Ground-state bootstrap of an anharmonic well in a magnetic field

A spinless particle of unit mass and charge moves in ℝ², with ħ = 1, in a uniform field B = 4 across the plane. H = ½(p − A)² + V, with A = ½B(−y, x) and
  V = 0.25(x² − 3)² + (y − x²/4)².
Bound the ground energy E₀ on both sides.

Bounds, including those on trial energies, are rounded outwards (lower ones down, upper ones up). Widths, growth factors and percentages come from the printed numbers, and keep two significant digits.

Expanded,
  H = 0.5p_x² + 0.5p_y² − 2xp_y + 2yp_x + 0.3125x⁴ − 0.5x²y + 0.5x² + 3y² + 2.25.
Means are averaged over the symmetry x → −x with complex conjugation. The equations of motion are
  i[H, x] = p_x + 2y
  i[H, y] = p_y − 2x
  i[H, p_x] = 2p_y − 1.25x³ + xy − x
  i[H, p_y] = −2p_x + 0.5x² − 6y
and stationarity gives
  O = x: ⟨p_x⟩ + 2⟨y⟩ = 0
  O = p_y: −2⟨p_x⟩ + 0.5⟨x²⟩ − 6⟨y⟩ = 0
  O = xy: ⟨xp_y⟩ + ⟨yp_x⟩ − 2⟨x²⟩ + 2⟨y²⟩ = 0
  O = xp_x: ⟨p_x²⟩ + 2⟨xp_y⟩ + 2⟨yp_x⟩ − 1.25⟨x⁴⟩ + ⟨x²y⟩ − ⟨x²⟩ = 0
  O = yp_y: ⟨p_y²⟩ − 2⟨xp_y⟩ − 2⟨yp_x⟩ + 0.5⟨x²y⟩ − 6⟨y²⟩ = 0
No operator lowers the ground energy, so ⟨O†[H, O]⟩ ≥ 0:
  O = x − iy: −⟨xp_y⟩ + ⟨yp_x⟩ + 2⟨x²⟩ + 2⟨y²⟩ + 1 ≥ 0
  O = p_x + ip_y: −2⟨p_x²⟩ − 2⟨p_y²⟩ + 1.25⟨x³p_y⟩ + 0.5⟨x²p_x⟩ − ⟨xyp_y⟩ + ⟨xp_y⟩ − 6⟨yp_x⟩ + 1.875⟨x²⟩ − 0.5⟨y⟩ + 3.5 ≥ 0
  O = p_x − ip_y: 2⟨p_x²⟩ + 2⟨p_y²⟩ − 1.25⟨x³p_y⟩ − 0.5⟨x²p_x⟩ + ⟨xyp_y⟩ − ⟨xp_y⟩ + 6⟨yp_x⟩ + 1.875⟨x²⟩ − 0.5⟨y⟩ + 3.5 ≥ 0
  O = p_x − ix: −⟨p_x²⟩ + 2⟨xp_y⟩ − 2⟨yp_x⟩ − 1.25⟨x⁴⟩ + ⟨x²y⟩ + 0.875⟨x²⟩ − 0.5⟨y⟩ + 1 ≥ 0
  O = p_y − iy: −⟨p_y²⟩ + 2⟨xp_y⟩ − 2⟨yp_x⟩ + 0.5⟨x²y⟩ − 6⟨y²⟩ + 3.5 ≥ 0
Products of x and p are Weyl-ordered.

The lowest Landau level and V ≥ 0 give E₀ ≥ 2. With mixed moments, H equals 2.06 + v†Gv, where the positive pivots of G's Gaussian elimination show that it is a sum of squares:
  v = (ip_y, p_x, y, x², ix, 1), G = [0.5, 0.467, 1.18, −0.061, −1, 0; 0.467, 0.5, 1, 0, −0.945, 0; 1.18, 1, 3, −0.25, −2.34, 0; −0.061, 0, −0.25, 0.3125, 0.112, −0.752; −1, −0.945, −2.34, 0.112, 2.004, 0; 0, 0, 0, −0.752, 0, 2.315], pivots ≈ 0.50, 0.064, 0.052, 0.25, 0.0020, 0.051
So E₀ ≥ 2.06.

By themselves, squares O†O with O above weight 2 add nothing, since their leading terms can't cancel. They count in the rows that impose both ⟨O†O⟩ ≥ 0 and ⟨O†[H, O]⟩ ≥ 0. The weights are 1 for x and 2 for y and each momentum. The table has the least and greatest ⟨H⟩ that the constraints allow, for all O up to a weight, from exactly checked semidefinite duals. The width between them is relative to E₀ − min V ≈ 2.80.

constraints | free moments | lower | upper | width | seconds
squares only | 11 | 2.12 | none | — | 0.01
both, weight 2 | 5 | 2.12 | 3.75 | 0.58 | 0.03
both, weight 3 | 11 | 2.732 | 3.71 | 0.35 | 0.05
both, weight 4 | 19 | 2.7999 | 2.98 | 0.064 | 0.2
both, weight 5 | 34 | 2.80119 | 2.8087 | 0.0027 | 0.5
both, weight 6 | 46 | 2.801360 | 2.801388 | 1.0×10⁻⁵ | 2
both, weight 7 | 74 | 2.8013713 | 2.801388 | 6.0×10⁻⁶ | 9
both, weight 8 | 90 | 2.80137343 | 2.801388 | 5.2×10⁻⁶ | 25
both, weight 9 | 135 | 2.80137346 | 2.801385 | 4.1×10⁻⁶ | 220

A trial state with 46 oscillator states a mode gives E₀ ≤ 2.80137347. With constraints left out at weight 5, each bound's distance from the opposite end of the best interval, [2.80137346, 2.80137347], grows by the factor in brackets:

restriction | lower | upper
momenta appear in no product | 2.48 (×1800) | 3.73 (×130)
no product of two momenta | 2.7973 (×22) | 2.92 (×16)
no O above weight 2 mixes variables | 2.789 (×67) | 3.25 (×61)
⟨O†[H, O]⟩ ≥ 0 only to weight 4, stationarity kept | 2.7999 (×8.0) | 2.98 (×24)
⟨O†O⟩ only to weight 4 | 2.80108 (×1.6) | 2.826 (×3.4)

With ⟨H⟩ at most the trial state's energy, the constraints bound other means, beside uncertified values.

mean of | certified at weight 5 | an optimum with squares only
L = xp_y − yp_x | [5.981, 6.000] | 6.44
x² + y² | [3.3568, 3.3647] | 3.69
y | [0.6630, 0.6643] | 0.75
x² − y² | [1.9471, 1.9491] | 2.32
(x² + y²)² | [13.841, 13.879] | not fixed

The trial states (x + iy)ᵐ exp(−(x² + y²)/4v) have energies
  m = 0: 0.25/v + 2.25 + 3.5v + 0.9375v² ≤ 4.184 at v = 0.25
  m = 1: 0.5/v + 0.25 + 7v + 2.8125v² ≤ 4.176 at v = 0.24
  m = 2: 0.75/v − 1.75 + 10.5v + 5.625v² ≤ 4.219 at v = 0.24
At B = 0, weight 5 and a trial state put the ground energy in [1.86670, 1.86683], so the diamagnetic shift is in [0.934543, 0.934674]. Keeping the zero-field state adds B²⟨x² + y²⟩/8 ≈ 6.03, which is 550% above the shift's upper bound. In other fields, at weight 5:

B | E₀ | ⟨xp_y − yp_x⟩
2 | [2.1715, 2.1777] | [2.704, 2.786]
6 | [3.593, 3.605] | [9.328, 9.408]
8 | [4.467, 4.478] | [12.806, 12.895]